Moment hierarchy for the mixed-spin (1/2, 5/2) Heisenberg model on a 3/8-depleted square lattice, J = (1, 0.2, 0.5)

Spins 1/2 (A and B sites) and 5/2 (C sites) sit on an infinite square lattice with 3/8 of its sites removed. Its 2D cell has five sites (A1, A2, B1, B2, C), and A2(1,0) is A2 shifted by (1,0) cells. Each cell's six bonds form three symmetry classes:
class 1, J₁ = 1: A1–A2, A1–A2(1,0) (making chains)
class 2, J₂ = 0.2: B1–C, B2–C(0,−1) (making three-site paths)
class 3, J₃ = 0.5: A1–B2, A2–B1 (making dimers)
H = Σ J Sᵢ·Sⱼ counts each bond once, with ħ = 1. Bound the ground-state energy per site, e.

Bounds and proved ranges are rounded outwards (lower ends down, upper ends up). Gaps and percentages come from the printed numbers.

Let c₁, c₂, c₃ be the means of ⟨S·S⟩ over each class. Then e = 0.4 c₁ + 0.08 c₂ + 0.2 c₃. Squares give a first bound. Their four-spin terms cancel by S×S = iS, and an unbonded pair is given its extreme S·S.
Let S be A1's spin, and L₁ the sum over A2, A2(1,0) and L₃ the spin of B2. For U = −2.2 S − 0.5 L₁ − 0.3 L₃ + iS×(L₁ + 0.6 L₃) and V = 1.1 + S·(L₁ + 0.6 L₃),
  0 ≤ U†·U + V² = 4.84 + 6.8 S·L₁ + 4.56 S·L₃ + L₁² + 1.2 L₁·L₃ + 0.36 L₃².
On average S·L₁ = 2c₁, S·L₃ = c₃, L₁² ≤ 2, L₁·L₃ ≤ 0.5 and L₃² = 0.75, so 13.6 c₁ + 4.56 c₃ ≥ −7.71.
Let S be B1's spin, and L₂ the spin of C and L₃ the spin of A2. For U = −3.9 S − 0.5 L₂ − 0.4 L₃ + iS×(L₂ + 0.8 L₃) and V = 1.9 + S·(L₂ + 0.8 L₃),
  0 ≤ U†·U + V² = 15.0175 + 13.5 S·L₂ + 11.12 S·L₃ + L₂² + 1.6 L₂·L₃ + 0.64 L₃².
On average S·L₂ = c₂, S·L₃ = c₃, L₂² = 8.75, L₂·L₃ ≤ 1.25 and L₃² = 0.75, so 13.5 c₂ + 11.12 c₃ ≥ −26.2475.
Multiplying by 1/34 and 0.005925 and adding gives e ≥ −0.38229 + R, with the remainder R = 0.00002 c₂ − 0.000004 c₃ (rounded away from zero). Since c₂ ≥ −7/4 and c₃ ≤ 1/4, R ≥ −0.00004. So e ≥ −0.3824.

Any state bounds e from above. These repeat a unit along the given cell vectors, perhaps with commuting or disjoint gates on top, so that interval arithmetic can evaluate them on the infinite lattice.
optimized unit | repeated by | e ≤
ten unentangled spins | (1,2) (1,0) | −0.25 + 10⁻⁶
ten spins with 12 commuting gates exp(−iθSᶻSᶻ), one a bond, in local axes | (1,2) (1,0) | −0.3352
two 10-site clusters | (2,0) (0,2) | −0.3221
two 10-site clusters joined by two 5-site, two 3-site and two 2-site gates | (2,0) (1,2) | −0.3467

The matrix ⟨P†Q⟩ over any list of operators is positive semidefinite in every state. A ground state averaged over symmetries keeps its energy, so entries can be equated under translations and 4 point operations, and many vanish or coincide by spin symmetries and time reversal. Optimizing over the remaining entries, or moments, is a semidefinite program, whose dual certificate is verified in interval arithmetic. Lists are centred on A1, B1 and C, with 1 included, and reach is the sum of an operator's sites' distances from the centre, in bonds. For example, with A1, A2, B2 as sites 0 to 2, the matrix's real part, summed over components, includes
P \ Q | S₀ | S₁ | S₂ | iS₀×S₁ | iS₀×S₂
S₀ | 3/4 | c₁ | c₃ | −c₁ | −c₃
S₁ | c₁ | 3/4 | ⟨S₁·S₂⟩ | c₁ | 0
S₂ | c₃ | ⟨S₁·S₂⟩ | 3/4 | 0 | c₃
iS₀×S₁ | −c₁ | c₁ | 0 | 3/8 − (1/2)c₁ | (1/2)⟨S₁·S₂⟩
iS₀×S₂ | −c₃ | 0 | c₃ | (1/2)⟨S₁·S₂⟩ | 3/8 − (1/2)c₃

rung | operators added (how many at each centre) | moments | e ≥ | relative gap to −0.3467 | uncertified c₁, c₂, c₃ | seconds
1 | Sᵢ to reach 1 (4+3+3) | 7 | −0.6550 | 89% | −0.75, −2.56, −0.75 | <0.1
2 | Sᵢ to reach 7 (69+62+59) | 205 | −0.6550 | 89% | −0.75, −2.56, −0.75 | 0.1
3 | Sᵢ·Sⱼ on bonds to reach 9 (36+30+28) | 321 | −0.4492 | 30% | −0.55, −1.71, −0.47 | 0.2
4 | Sᵢ×Sⱼ on bonds to reach 7 (24+18+16) | 461 | −0.3649 | 5.2% | −0.43, −1.67, −0.29 | 0.4
5 | rank-2 SᵢSⱼ on bonds to reach 7 (24+18+16) | 461 | −0.3649 | 5.2% | −0.43, −1.67, −0.29 | 0.4
6 | products of spins two steps apart to reach 4 (51+30+21) | 896 | −0.3603 | 3.9% | −0.43, −1.65, −0.28 | 0.8
7 | three-spin products to reach 3 (32+16+12) | 1379 | −0.3552 | 2.5% | −0.42, −1.66, −0.27 | 2
8 | Sᵢ to reach 8 (88+81+79); Sᵢ·Sⱼ on bonds to reach 11 (54+46+44); Sᵢ×Sⱼ on bonds to reach 11 (54+46+44); rank-2 SᵢSⱼ on bonds to reach 11 (54+46+44); products of spins two steps apart to reach 8 (126+105+99); three-spin products to reach 9 (112+80+68) | 4486 | −0.3542 | 2.2% | −0.42, −1.66, −0.27 | 33
Rank 2 is the symmetric traceless part of the tensor product, and pairs two steps apart get all three products. Three-spin products live on connected triples, as Sᵢ(Sⱼ·Sₖ) and Sᵢ·(Sⱼ×Sₖ). The levels of a two-arm star require 2c₁ ≥ −1, but rungs 1, 2 and 3 have −1.50, −1.50 and −1.10. Rung 4 has −0.86. Here and below, a list inherits the bound of any list that it contains, where that is higher than its own solve gave.

Starting from rung 7's −0.3552, each group of operators is either dropped or extended by one shell, and the extensions' gains were used to choose rung 8:
operators | e ≥ if dropped | next reach (how many) | moments | e ≥ if extended
Sᵢ | −0.3575 | 8 (88+81+79) | 1583 | −0.3552
Sᵢ·Sⱼ on bonds | −0.3553 | 11 (54+46+44) | 1486 | −0.3552
Sᵢ×Sⱼ on bonds | −0.3582 | 9 (36+30+28) | 1554 | −0.3552
rank-2 SᵢSⱼ on bonds | −0.3553 | 9 (36+30+28) | 1554 | −0.3552
products of spins two steps apart | −0.3574 | 6 (84+60+51) | 1697 | −0.3550
three-spin products | −0.3603 | 5 (40+20+12) | 1476 | −0.3551
Dropping three-spin products costs most, 0.0051 or 60% of that rung's gap. Adding Sᵢ·Sⱼ on bonds gained 0.2058 at first, but only 0.0001 of that is lost by dropping them now.

Rung 8 raises the −0.3824 worked out above to −0.3542, with a separate certificate that isn't printed. So −0.3542 ≤ e ≤ −0.3467, which is 0.0967 to 0.1042 below the unentangled state's −0.25. Quantum Monte Carlo on 1000 sites at temperature 1/120 (after a run at 1/20 came out above the upper bound) gives an uncertified −0.3483 ± 0.0001, 79% of the way from the lower bound to the upper. Minimizing and maximizing a mean under rung 7 and e ≤ −0.3467 bounds it too.
symmetry-averaged mean | rung 8, uncertified | best trial state | proved range
c₁ | −0.417 | −0.407 | −0.449 to −0.362
c₂ | −1.655 | −1.654 | −1.745 to −1.447
c₃ | −0.275 | −0.259 | −0.400 to −0.143
S·S on A1–B1 (2 steps) | 0.176 | not run | 0.086 to 0.224
S·S on A1–A1(1,0) (2 steps) | 0.192 | not run | 0.112 to 0.235
S·S on A1–C (3 steps) | −0.906 | not run | −1.227 to −0.274
S·S on A1–B2(1,0) (3 steps) | −0.161 | not run | not run
S·S on A1–C(1,−1) (4 steps) | 0.887 | not run | not run

At other values of J₂, rung 7 and a state with commuting gates, its repeating unit and angles chosen afresh for each row, give these bounds, beside the rung's uncertified means:
J₂ | e ≥ | e ≤ | relative gap | c₁ | c₂ | c₃ | S·S on A1–B1
−0.4 | −0.4213 | −0.4092 | 3.0% | −0.42 | 1.22 | −0.30 | 0.21
−0.2 | −0.3245 | −0.3118 | 4.1% | −0.41 | 1.19 | −0.33 | 0.21
0 | −0.2361 | −0.2168 | 8.9% | −0.38 | 0.00 | −0.43 | 0.22
0.4 | −0.4905 | −0.4643 | 5.6% | −0.43 | −1.71 | −0.22 | 0.16
0.6 | −0.6280 | −0.5950 | 5.5% | −0.44 | −1.73 | −0.20 | 0.15
1 | −0.9054 | −0.8581 | 5.5% | −0.44 | −1.74 | −0.17 | 0.14